Borromean windows of AABC and its parts, in Yukawa wells

Particles move in the three-dimensional continuum at zero total momentum, with H = Σkᵢpᵢ² + gΣxᵢⱼ v(rᵢⱼ), p = −i∇ and v(r) = −exp(−r)/r. Here k = ħ²/2m is 1/4 for A, 1 for B and 1/4 for C, and x is 0 for AA, 1 for AB, 0.28 for AC and 0 for BC. Like particles are bosons. For AAB, AAC, ABC and AABC, numbered as written, bound the critical g above which H has negative spectrum. Which can be bound while none of their parts is?

Bounds are rounded outwards (lower ones down, upper ones up), which can only narrow a proved window. The table's ratios come from the printed bounds, and are also rounded outwards.

Counting nodes at zero energy shows that p² + gv first binds at g₀ ∈ [1.6798, 1.6799]. So a pair binds at g₀(kᵢ + kⱼ)/x, which is in [2.099, 2.100] for AB and [2.999, 3.000] for AC.
If the kinetic energy T is at least Σaᵢⱼpᵢⱼ², with each pᵢⱼ conjugate to rᵢⱼ, then H ≥ 0 for g ≤ g₀ min(a/x). The naive shares (kᵢ + kⱼ)/(number of bodies − 1) drop each pair's overall motion, and Hall and Post's (kᵢ + kⱼ)(mᵢ + mⱼ)/Σm do not. Better still, take a simplex with squared edges Dᵢⱼ, put (Dⱼₗ − Dᵢₗ)/2Dᵢⱼ of each spectator's pₗ into pᵢⱼ, match T whenever pᵢ = −pⱼ and the rest vanish, and tune D until a is nearly proportional to x. Shares and their equations are exact rationals, used unrounded, and decimals of a/x are rounded down. In the other direction, a trial state has negative energy above g = ⟨T⟩/⟨−Σxv⟩.

AAB. For AB, the naive a/x = 5/8 gives 1.049, and Hall and Post's 25/36 gives 1.166. Edges D₁₂ = 300 and D₁₃ = 301 give p₁₂ = (p₁ − p₂)/2 and p₁₃ = (p₁ − p₃)/2 + (1/602)p₂. Matching needs
a₁₂ + 0.4967 a₁₃ ≈ 0.5
(1/4) a₁₂ + 1.2517 a₁₃ ≈ 1.25
so T ≈ 0.004415 p₁₂² + 0.9978 (p₁₃² + p₂₃²). Now a/x ≥ 0.9977, and nothing binds up to 1.675. A Gaussian with ⟨r²⟩ ≈ (4.05, 4.05) has ⟨T⟩ ≤ 1.112 and ⟨Σxv⟩ ≤ −0.4102, so its energy is negative from g = 2.711.

AAC. For AC, the naive a/x = 25/28 gives 1.499, and Hall and Post's 25/21 gives 1.999. Edges D₁₂ = 38 and D₁₃ = 26 give p₁₂ = (p₁ − p₂)/2 and p₁₃ = (p₁ − p₃)/2 − (3/13)p₂. Matching needs
a₁₂ + (361/338) a₁₃ = 1/2
(1/4) a₁₂ + (725/676) a₁₃ = 1/2
so T = (1/363) p₁₂² + (169/363) (p₁₃² + p₂₃²). Now a/x ≥ 1.662, and nothing binds up to 2.791. A Gaussian with ⟨r²⟩ ≈ (5.93, 4.05) has ⟨T⟩ ≤ 0.5187 and ⟨Σxv⟩ ≤ −0.1148, so its energy is negative from g = 4.519.

ABC. For AB and AC, the naive a/x = (5/8, 25/28) gives 1.049, and Hall and Post's (25/36, 1.587) gives 1.166. Better, C's motion relative to AB has the kinetic coefficient 9/20, which its own pairs can share, and that holds them unbound up to g₀ × (9/20)/0.28 ≥ 2.699. So AB's bound, 2.099, applies to ABC too.

AABC. For AB and AC, the naive a/x = (5/12, 25/42) gives 0.699, and Hall and Post's (0.4807, 1.098) gives 0.807. Edges D₁₂ = 17, D₁₃ = 18, D₁₄ = 24 and D₃₄ = 31 give p₁₂ = (p₁ − p₂)/2, p₁₃ = (p₁ − p₃)/2 + (1/36)p₂ + (7/36)p₄, p₁₄ = (p₁ − p₄)/2 + (7/48)p₂ + (13/48)p₃ and p₃₄ = (p₃ − p₄)/2 + (3/31)(p₁ + p₂). Matching needs
a₁₂ + 0.4460 a₁₃ + 0.2509 a₁₄ ≈ 0.5
(1/4) a₁₂ + 1.2785 a₁₃ + 0.0681 a₁₄ + 0.1626 a₃₄ ≈ 1.25
(1/4) a₁₂ + 0.1211 a₁₃ + 1.4171 a₁₄ + 0.3561 a₃₄ ≈ 0.5
0.9645 a₁₃ + 1.1884 a₁₄ + a₃₄ ≈ 1.25
so T ≈ 0.003033 p₁₂² + 0.9626 (p₁₃² + p₂₃²) + 0.2698 (p₁₄² + p₂₄²) + 0.001030 p₃₄². Now a/x ≥ (0.9625, 0.9634), and nothing binds up to 1.616. A Gaussian with ⟨r²⟩ ≈ (3.64, 3.89, 4.85, 6.38) has ⟨T⟩ ≤ 1.368 and ⟨Σxv⟩ ≤ −0.5228, so its energy is negative from g = 2.617.

Sums of correlated Gaussians (their number and time in brackets) give upper bounds. A cluster also has negative spectrum once any part of it does, which gives the better upper bound 2.100 for ABC (from AB). The last column is the critical g relative to the g at which one of the cluster's pairs first binds, so it is at most 1.
cluster | critical g ≥ | ≤, small basis | ≤, large basis | ratio
AAB | 1.675 | 1.966 (8, 0.1 s) | 1.949 (32, 1.2 s) | [0.797, 0.929]
AAC | 2.791 | 3.037 (8, 0.1 s) | 2.983 (32, 1.0 s) | [0.930, 0.995]
ABC | 2.099 | 2.120 (8, 0.1 s) | 2.107 (32, 0.7 s) | [0.999, 1.000]
AABC | 1.616 | 1.986 (10, 0.2 s) | 1.949 (48, 5.7 s) | [0.769, 0.929]
AAB is bound with no bound part for 1.949 < g ≤ 2.099. AAC is bound with no bound part for 2.983 < g ≤ 2.999. ABC has exactly the critical g of AB, and so no window. AABC has negative spectrum before any pair does, but AAB is only excluded up to 1.675, so which of them binds first is undecided.